He₆¹¹⁺ as a ladder: a two-sided bound from Temple's inequality, with the next level bounded by Sturmians

An electron moves around these fixed nuclei, with positions (x, y, z) in bohr:
  1: charge 2 at (0.6, 0.3, 0)
  2: charge 2 at (0.6, −0.3, 0)
  3: charge 2 at (0, 0.3, 0)
  4: charge 2 at (0, −0.3, 0)
  5: charge 2 at (−0.6, 0.3, 0)
  6: charge 2 at (−0.6, −0.3, 0)
E is the ground-state energy. In atomic units, without the constant repulsion between the nuclei, H = −∇²/2 + V, where V is the sum over the nuclei of −(charge)/(distance from the nucleus). Write Δ for ∇².
A variational calculation with many Gaussians gives E ≈ −17.142 (computed). It guides the search, but the proof does not rely on it. The task is to bound E from both sides, without a basis set. Proved bounds are rounded outwards at each step, and the window comes from the printed bounds.

Let E₁ be the next level among states that are even in x, y and z, as the lowest one is. On these states (H − E)(H − E₁) ≥ 0, as no level lies between. For a trial state with mean ⟨H⟩ < E₁ and variance σ² = ⟨H²⟩ − ⟨H⟩², that gives
  ⟨H⟩ − σ²/(E₁ − ⟨H⟩) ≤ E ≤ ⟨H⟩ (Temple's inequality).
E₁ may be replaced by a proved lower bound that is still above ⟨H⟩, but not by a variational estimate, which is too high. So first bound E₁ from below.

Let T = (k² − ∇²)/2. By the Birman–Schwinger principle, H has as many levels below −k²/2 as −kT⁻¹V has eigenvalues above k. For one nucleus of charge Z, that operator's eigenvalues are Z/n, and its eigenfunctions are the Sturmians of shell n, which are hydrogen-like orbitals that all have the exponent k. Keep the shells n ≤ N on each nucleus, and raise its other eigenvalues to Z/(N + 1). In the inner product ⟨f|T|g⟩, that gives
  −kT⁻¹V ≤ C + F,
where the number C is the sum of Z/(N + 1) over the nuclei, and F is the sum of Z(1/n − 1/(N + 1)) times the projection on each shell that is kept. F has finite rank, so its eigenvalues are those of a small matrix of the Sturmians' overlaps. These are polynomials times exponentials, such as (1 + kR) exp(−kR) for two 1s Sturmians a distance R apart. If C plus F's second largest eigenvalue on these states is at most k, then E₁ ≥ −k²/2. Each step tries one more shell on each group of nuclei, up to N = 3, and keeps the best if it gains enough. Here are the smallest such k, rounded up, as shells are added, where N is listed for the groups of nuclei {1, 2, 5, 6} and {3, 4}:
  N | size of the matrix | C | k | F's two largest eigenvalues | −k²/2, rounded down
  1, 1 | 2 | 6.000 | 6.95 | 1.221, 0.942 | −24.16
  2, 1 | 5 | 4.667 | 5.8 | 1.849, 1.125 | −16.82 (kept)
  1, 2 | 4 | 5.333 | 6.38 | 1.656, 1.046 | −20.36
  3, 1 | 11 | 4.000 | 5.41 | 2.422, 1.403 | −14.64
  2, 2 | 7 | 4.000 | 5.28 | 2.472, 1.276 | −13.94 (kept)
  3, 2 | 13 | 3.333 | 4.85 | 3.241, 1.509 | −11.77 (kept)
  2, 3 | 11 | 3.667 | 5.12 | 2.867, 1.452 | −13.11
  3, 3 | 17 | 3.000 | 4.71 | 3.659, 1.701 | −11.10 (kept)
At k = 4.71, the condition was verified in interval arithmetic, which proves E₁ ≥ −11.1.

Terms that are alike share a coefficient, and are written as sums:
  Σ is over all the nuclei
  Σ_A is over nuclei 1, 2, 5 and 6
  Σ_B is over nuclei 3 and 4
  Σ_K is over the pairs (1, 2) and (5, 6), 0.60 apart
  Σ_L is over the pairs (1, 3), (2, 4), (5, 3) and (6, 4), 0.60 apart
  Σ_M is over the pair (3, 4), 0.60 apart
  Σ_N is over the pairs (1, 4), (2, 3), (5, 4) and (6, 3), 0.85 apart
  Σ_T is over the triples (1, 2, 3), (2, 1, 4), (5, 6, 3) and (6, 5, 4)
  Σ_U is over the triples (1, 3, 4), (2, 4, 3), (5, 3, 4) and (6, 4, 3)
Inside a sum, a, b and d are the electron's distances from the first, second and third nucleus. So |∇a| = 1 and Δa = 2/a, and c = ∇a·∇b is the cosine of the angle between the directions to the two nuclei. Also r² = x² + y² + z².

Now take ψ = P, with P a combination of Slater-like functions, so that Hψ = VP − ΔP/2. The variance is the mean square of Hψ/ψ − ⟨H⟩, the deviation of the local energy. The tables of regions show where that is large, but do not steer the search. Each round scans a fixed list of functions, with exponents and constants sized from the variational calculation, skipping any that are nearly combinations of those in use. Of the candidates that do not raise ⟨H⟩ too far, it keeps the one that gives the least σ². The others shown are sampled afterwards, favouring a low σ² or ⟨H⟩ but leaving out near-ties with the one kept. These rounds are only computed, and the last state is then treated rigorously.

Using the computed E, draw an exponent at random near 0.9√(−2E), and round it. Start with equal orbitals on all the nuclei, P = Σ(exp(−5.3a)).
Then ⟨H⟩ ≈ −15.1 and σ² ≈ 150. Temple's correction is about 150/4.0 ≈ 38.

Round 1. The variance comes from these regions:
  region | probability | share of σ² | mean deviation there
  within 0.2 of nucleus 1, 2, 5 or 6 | 18% | 63% | 12
  within 0.2 of nucleus 3 or 4 | 10% | 25% | 7
  elsewhere | 72% | 12% | −4
Some of the candidates have these Laplacians:
  f = Σ_B(exp(−5.3a)), Δf = Σ_B((28.09 − 10.6/a) exp(−5.3a)).
  f = Σ_M(exp(−4.24a − 1.06b) + exp(−1.06a − 4.24b)), Δf = Σ_M((−8.48/a − 2.12/b + 1.1236(17 + 8c)) exp(−4.24a − 1.06b) + (−2.12/a − 8.48/b + 1.1236(17 + 8c)) exp(−1.06a − 4.24b)).
  f = Σ_K(b² exp(−5.3a) + a² exp(−5.3b)), Δf = Σ_K((6 − 10.6b²/a + 28.09b² − 21.2bc) exp(−5.3a) + (6 − 10.6a²/b + 28.09a² − 21.2ac) exp(−5.3b)).
  f = exp(−5.3√(0.5 + r²)), Δf = (28.09r²/(0.5 + r²) + 5.3r²/((0.5 + r²)√(0.5 + r²)) − 15.9/√(0.5 + r²)) exp(−5.3√(0.5 + r²)).
  f = Σ_L((a + b) exp(−2.65a − 2.65b)), Δf = Σ_L((2/a − 5.3(a + b)/a + 2/b − 5.3(a + b)/b − 10.6(1 + c) + 14.045(1 + c)(a + b)) exp(−2.65a − 2.65b)).
  f = Σ_L((b² − a²) exp(−10b)), Δf = Σ_L((20a²/b − 60b − 100a² + 40ac + 100b²) exp(−10b)).
With the coefficients that minimize σ² for each of the 90 candidates, the results include:
  function | its coefficient | ⟨H⟩ | σ²
  Σ_B(exp(−5.3a)) | 0.51 | −15.51 | 143
  Σ_M(exp(−4.24a − 1.06b) + exp(−1.06a − 4.24b)) | 17 | −15.82 | 61.6
  Σ_K(b² exp(−5.3a) + a² exp(−5.3b)) | 1.6 | −14.40 | 141
  exp(−5.3√(0.5 + r²)) | 110 | −17.02 | 4.44
  Σ_L((a + b) exp(−2.65a − 2.65b)) | 9.7 | −16.80 | 3.96
  Σ_L((b² − a²) exp(−10b)) | 0.57 | −15.20 | 117
  Σ_U(exp(−1.8a − 1.8b − 1.8d)) | 20 | −16.93 | 3.37
Keep Σ_U(exp(−1.8a − 1.8b − 1.8d)). Rounded, P = Σ(exp(−5.3a)) + 20 Σ_U(exp(−1.8a − 1.8b − 1.8d)).
Then ⟨H⟩ ≈ −16.93 and σ² ≈ 3.4. Temple's correction is about 3.4/5.8 ≈ 0.59.

Round 2. The variance comes from these regions:
  region | probability | share of σ² | mean deviation there
  within 0.2 of nucleus 1, 2, 5 or 6 | 4% | 5% | −1.0
  within 0.2 of nucleus 3 or 4 | 14% | 23% | 1.3
  elsewhere | 82% | 72% | −0.2
Some of the candidates have these Laplacians:
  f = Σ_M(exp(−5.3a − 2.65b) + exp(−2.65a − 5.3b)), Δf = Σ_M((−10.6/a − 5.3/b + 7.0225(5 + 4c)) exp(−5.3a − 2.65b) + (−5.3/a − 10.6/b + 7.0225(5 + 4c)) exp(−2.65a − 5.3b)).
  f = Σ_N(a² exp(−5.3b)), Δf = Σ_N((6 − 10.6a²/b + 28.09a² − 21.2ac) exp(−5.3b)).
  f = Σ_M(exp(−2.65a − 2.65b)/(a + b)), Δf = Σ_M((−5.3/(a(a + b)) − 5.3/(b(a + b)) + 14.045(1 + c)/(a + b) − 2/(a(a + b)²) − 2/(b(a + b)²) + 10.6(1 + c)/(a + b)² + 4(1 + c)/(a + b)³) exp(−2.65a − 2.65b)).
With the coefficients that minimize σ² for each of the 89 candidates, the results include:
  function | its coefficient | ⟨H⟩ | σ²
  Σ_M(exp(−5.3a − 2.65b) + exp(−2.65a − 5.3b)) | −4.4 | −17.033 | 2.19
  Σ_N(a² exp(−5.3b)) | 0.36 | −16.935 | 3.26
  Σ_T((a + b + d) exp(−1.8a − 1.8b − 1.8d)) | 5.6 | −17.107 | 0.603
  Σ_L((a + b) exp(−2.65a − 2.65b)) | 6.6 | −17.116 | 0.590
  Σ_M(exp(−2.65a − 2.65b)/(a + b)) | −3.8 | −17.046 | 1.82
Keep Σ_L((a + b) exp(−2.65a − 2.65b)). Rounded, P = Σ(exp(−5.3a)) + 10 Σ_U(exp(−1.8a − 1.8b − 1.8d)) + 7 Σ_L((a + b) exp(−2.65a − 2.65b)).
Then ⟨H⟩ ≈ −17.115 and σ² ≈ 0.60. Temple's correction is about 0.60/6.0 ≈ 0.10.

Round 3. The variance comes from these regions:
  region | probability | share of σ² | mean deviation there
  within 0.2 of nucleus 1, 2, 5 or 6 | 6% | 15% | −0.7
  within 0.2 of nucleus 3 or 4 | 11% | 14% | −0.2
  in between | 83% | 70% | 0.1
  over 1 from every nucleus | under 0.5% | 1% | 1.5
Some of the candidates have these Laplacians:
  f = Σ_L(exp(−1.06a − 4.24b)), Δf = Σ_L((−2.12/a − 8.48/b + 1.1236(17 + 8c)) exp(−1.06a − 4.24b)).
  f = y² exp(−5.3√(0.5 + r²))/(0.5 + r²), Δf = (2/(0.5 + r²) − 37.1y²/((0.5 + r²)√(0.5 + r²)) − 14y²/(0.5 + r²)² + 28.09r²y²/(0.5 + r²)² + 26.5r²y²/((0.5 + r²)²√(0.5 + r²)) + 8r²y²/(0.5 + r²)³) exp(−5.3√(0.5 + r²)).
  f = Σ_B(a² exp(−5.3a)), Δf = Σ_B((6 − 31.8a + 28.09a²) exp(−5.3a)).
  f = Σ_L(exp(−2.65a − 2.65b)), Δf = Σ_L((−5.3/a − 5.3/b + 14.045(1 + c)) exp(−2.65a − 2.65b)).
  f = Σ_L(b² exp(−5.3a)), Δf = Σ_L((6 − 10.6b²/a + 28.09b² − 21.2bc) exp(−5.3a)).
With the coefficients that minimize σ² for each of the 88 candidates, the results include:
  function | its coefficient | ⟨H⟩ | σ²
  Σ_T(exp(−1.8a − 1.8b − 1.8d)) | 3.7 | −17.129 | 0.332
  Σ_L(exp(−1.06a − 4.24b)) | 0.35 | −17.114 | 0.547
  y² exp(−5.3√(0.5 + r²))/(0.5 + r²) | no gain (meaning under about 1%)
  Σ_B(a² exp(−5.3a)) | −6.1 | −17.119 | 0.527
  Σ_L(exp(−2.65a − 2.65b)) | 3.3 | −17.120 | 0.411
  Σ_L(b² exp(−5.3a)) | −0.68 | −17.114 | 0.482
Keep Σ_T(exp(−1.8a − 1.8b − 1.8d)). Rounded, P = Σ(exp(−5.3a)) + 9 Σ_U(exp(−1.8a − 1.8b − 1.8d)) + 6 Σ_L((a + b) exp(−2.65a − 2.65b)) + 4 Σ_T(exp(−1.8a − 1.8b − 1.8d)).
Then ⟨H⟩ ≈ −17.127 and σ² ≈ 0.34. Temple's correction is about 0.34/6.0 ≈ 0.057.

Round 4. The variance comes from these regions:
  region | probability | share of σ² | mean deviation there
  within 0.2 of nucleus 1, 2, 5 or 6 | 6% | 13% | 0.3
  within 0.2 of nucleus 3 or 4 | 11% | 32% | −0.6
  in between | 83% | 54% | 0.05
  over 1 from every nucleus | under 0.5% | 1% | 1.2
Some of the candidates have these Laplacians:
  f = Σ_M(b exp(−5.3a) + a exp(−5.3b)), Δf = Σ_M((2/b − 10.6b/a + 28.09b − 10.6c) exp(−5.3a) + (2/a − 10.6a/b + 28.09a − 10.6c) exp(−5.3b)).
  f = Σ_K(ab exp(−5a − 5b)), Δf = Σ_K((2a/b + 2b/a − 10a(2 + c) − 10b(2 + c) + 2c + 50ab(1 + c)) exp(−5a − 5b)).
  f = Σ_N(b² exp(−5.3a)), Δf = Σ_N((6 − 10.6b²/a + 28.09b² − 21.2bc) exp(−5.3a)).
  f = Σ_M(b² exp(−5.3a) + a² exp(−5.3b)), Δf = Σ_M((6 − 10.6b²/a + 28.09b² − 21.2bc) exp(−5.3a) + (6 − 10.6a²/b + 28.09a² − 21.2ac) exp(−5.3b)).
With the coefficients that minimize σ² for each of the 87 candidates, the results include:
  function | its coefficient | ⟨H⟩ | σ²
  Σ_M(b exp(−5.3a) + a exp(−5.3b)) | 1.0 | −17.134 | 0.184
  Σ_K(ab exp(−5a − 5b)) | 28 | −17.128 | 0.286
  Σ_N(b² exp(−5.3a)) | −0.47 | −17.134 | 0.189
  Σ_L(exp(−2.65a − 2.65b)) | 2.5 | −17.132 | 0.236
  Σ_M(b² exp(−5.3a) + a² exp(−5.3b)) | 1.4 | −17.133 | 0.200
Keep Σ_M(b exp(−5.3a) + a exp(−5.3b)). Rounded, P = Σ(exp(−5.3a)) + 11 Σ_U(exp(−1.8a − 1.8b − 1.8d)) + 7 Σ_L((a + b) exp(−2.65a − 2.65b)) + 5 Σ_T(exp(−1.8a − 1.8b − 1.8d)) + Σ_M(b exp(−5.3a) + a exp(−5.3b)).
Then ⟨H⟩ ≈ −17.133 and σ² ≈ 0.18. Temple's correction is about 0.18/6.0 ≈ 0.030.

Round 5. The variance comes from these regions:
  region | probability | share of σ² | mean deviation there
  within 0.2 of nucleus 1, 2, 5 or 6 | 6% | 5% | −0.25
  within 0.2 of nucleus 3 or 4 | 11% | 16% | −0.2
  in between | 83% | 77% | 0.04
  over 1 from every nucleus | under 0.5% | 2% | 1.2
Some of the candidates have these Laplacians:
  f = Σ_A(exp(−5.3a)), Δf = Σ_A((28.09 − 10.6/a) exp(−5.3a)).
  f = Σ_N(exp(−7.5a − 7.5b)), Δf = Σ_N((−15/a − 15/b + 112.5(1 + c)) exp(−7.5a − 7.5b)).
  f = Σ_N(exp(−5a − 5b)), Δf = Σ_N((−10/a − 10/b + 50 + 50c) exp(−5a − 5b)).
  f = Σ_L(exp(−2.65a − 2.65b)/(a + b)), Δf = Σ_L((−5.3/(a(a + b)) − 5.3/(b(a + b)) + 14.045(1 + c)/(a + b) − 2/(a(a + b)²) − 2/(b(a + b)²) + 10.6(1 + c)/(a + b)² + 4(1 + c)/(a + b)³) exp(−2.65a − 2.65b)).
  f = Σ_N((b − a) exp(−5.3b)), Δf = Σ_N((−2/a + 2/b − 10.6(b − a)/b + 10.6(c − 1) + 28.09(b − a)) exp(−5.3b)).
With the coefficients that minimize σ² for each of the 86 candidates, the results include:
  function | its coefficient | ⟨H⟩ | σ²
  Σ_A(exp(−5.3a)) | −4.2 | −17.1361 | 0.151
  Σ_N(exp(−7.5a − 7.5b)) | −68 | −17.1377 | 0.104
  Σ_N(exp(−5a − 5b)) | −18 | −17.1387 | 0.0824
  Σ_N(a² exp(−5.3b)) | −3.4 | −17.1388 | 0.0959
  Σ_L(exp(−2.65a − 2.65b)/(a + b)) | 0.32 | −17.1335 | 0.174
  Σ_N((b − a) exp(−5.3b)) | 0.84 | −17.1369 | 0.125
Keep Σ_N(exp(−5a − 5b)). Rounded, P = Σ(exp(−5.3a)) + 12 Σ_U(exp(−1.8a − 1.8b − 1.8d)) + 4 Σ_L((a + b) exp(−2.65a − 2.65b)) + 7 Σ_T(exp(−1.8a − 1.8b − 1.8d)) + 1.1 Σ_M(b exp(−5.3a) + a exp(−5.3b)) − 18 Σ_N(exp(−5a − 5b)).
Then ⟨H⟩ ≈ −17.139 and σ² ≈ 0.085. Temple's correction is about 0.085/6.0 ≈ 0.014.
One more round still finds a gain, but only five rounds were planned, so stop here.

For the last state kept, integration with interval arithmetic on boxes, with separate bounds at the nuclei and far away, gives −17.1397 ≤ ⟨H⟩ ≤ −17.1373 and σ² ≤ 0.0854. Temple's correction is at most 0.0854/6.03 ≤ 0.0142, which proves −17.1539 ≤ E ≤ −17.1373, a window of 0.017.